Bounds on the spin states of a dimer of corner-sharing t₂g ions with 10 electrons

The cluster has six orbitals and 10 electrons, with model parameters in eV:
- ions A and B: orbitals xz, yz and xy at ε = 0, with yz and xy raised by 0.5; U = 4, J = 0.8
Each atom has Σ εᵢnᵢ + U Σ nᵢ↑nᵢ↓, plus Kanamori's (U − 5J/2)nᵢnⱼ − 2J Sᵢ·Sⱼ + J(c†ᵢ↑c†ᵢ↓cⱼ↓cⱼ↑ + h.c.) for each pair of its orbitals. The hopping −t Σσ (c†ᵢσ cⱼσ + h.c.) has t = 0.7 for A(xz)–B(xz) and A(yz)–B(yz).

E(S) is this finite model's lowest energy with total spin S, measured from 51 eV, the rounded minimum without hopping. Which spin is lowest, and how much of the Hilbert space does a proof need?

Bounds are rounded outwards (lower ones down, upper ones up, after a tiny safety margin that can shift even round values). Unless stated otherwise, differences and percentages come from the printed numbers.

Write n(s) for an atom with n electrons and spin s. The atomic multiplets used below are
- A and B: 4(1) at 15.1; 4(0) at 16.2, 16.764 and 19.036; 5(1/2) at 25.5 and 26; 6(0) at 38

Sort the states of spin S into classes by the multiplet on each atom, merging classes that differ by a symmetry of the bond pattern. If a state's parts have lengths xₖ, then ⟨H⟩ ≥ Σ fₖxₖ² − 2Σ τₖₗxₖxₗ, where fₖ is class k's atomic energy and τₖₗ, for l < k, is the norm of the hopping between two classes. So this comparison matrix's lowest eigenvalue bounds E(S) from below. H also conserves the parity of the electron count in each of {A(xz), B(xz)}, {A(yz), B(yz)}, A(xy) and B(xy), so each parity sector can have its own matrix, and E(S) is at least the least of their bounds. Numerically a lowest state lies in (even, even, even, even) for S = 0 and (odd, odd, even, even) for S = 1. There the matrix has five classes for S = 0 and two classes for S = 1.

class | A B | f | τ to earlier rows, S = 0 | τ to earlier rows, S = 1 | x² at the bound, S = 0 | true weight
1 | 5(1/2) 5(1/2) | 0 | – | no such state | 0.838 | 0.894
2 | 5(1/2) 5(1/2) | 0.5 | no such state | – | – | –
3 | 5(1/2) 5(1/2) | 1 | – | no such state | 0.045 | 0.003
4 | 6(0) 4(1) | 2.1 | no such state | 1.40 to 2 | – | –
5 | 6(0) 4(0) | 3.2 | 0.990 to 1 | no such state | 0.060 | 0.065
6 | 6(0) 4(0) | 3.764 | 0.730 to 1, 0.945 to 3 | no such state | 0.041 | 0.030
7 | 6(0) 4(0) | 6.036 | 0.668 to 1, 1.03 to 3 | no such state | 0.016 | 0.008

With their entries unrounded, the matrices' lowest eigenvalues are at least −0.519 and −0.313. Next, keep all states below a cut in f. Alone they give an upper bound. Keeping their coupling to the rest, whose own block is replaced by floors from its comparison matrix, gives a lower bound. For S = 0 the cuts keep 8, 9 and 19 of 21 states. The last row is a verified diagonalization, and the others took 0.07 s in all.

method | E(0) | E(1)
classes by charge alone | ≥ −0.527 | ≥ −0.813
classes by multiplet | ≥ −0.519 | ≥ −0.313
classes by multiplet and parity | ≥ −0.519 | ≥ −0.313
cut at 1 eV | [−0.519, 0.001] | [−0.313, 0.001]
cut at 3 eV | [−0.466, 0.001] | [−0.313, −0.312]
cut at 6 eV | [−0.466, −0.420] | [−0.313, −0.312]
all states | [−0.4652, −0.4651] | [−0.3125, −0.3124]

For S = 0 the multiplet bound in the sector shown misses the last row's upper end by 0.0539 eV, or 12% of |E(0)|, which measures the gain from hopping. Making the true state's couplings between classes all negative accounts for 100% of the unrounded slack; that part is interference around loops of classes. The ground state is a singlet, and the triplet is 152.6 to 152.8 meV higher. Given its upper bound, the rows down to classes by multiplet already exclude the other spin shown.

With every hopping scaled, the bound by multiplet and parity and a numerical eigenvector give these brackets.

factor | E(0) | E(1) | width/|E(0)|
0.25 | [−0.03267, −0.03234] | [−0.01892, −0.01891] | 1.0%
0.5 | [−0.1310, −0.1263] | [−0.07322, −0.07321] | 3.7%
1.5 | [−1.110, −0.941] | [−0.94723, −0.94722] | 18%
2 | [−1.825, −1.497] | [−1.61205, −1.61204] | 22%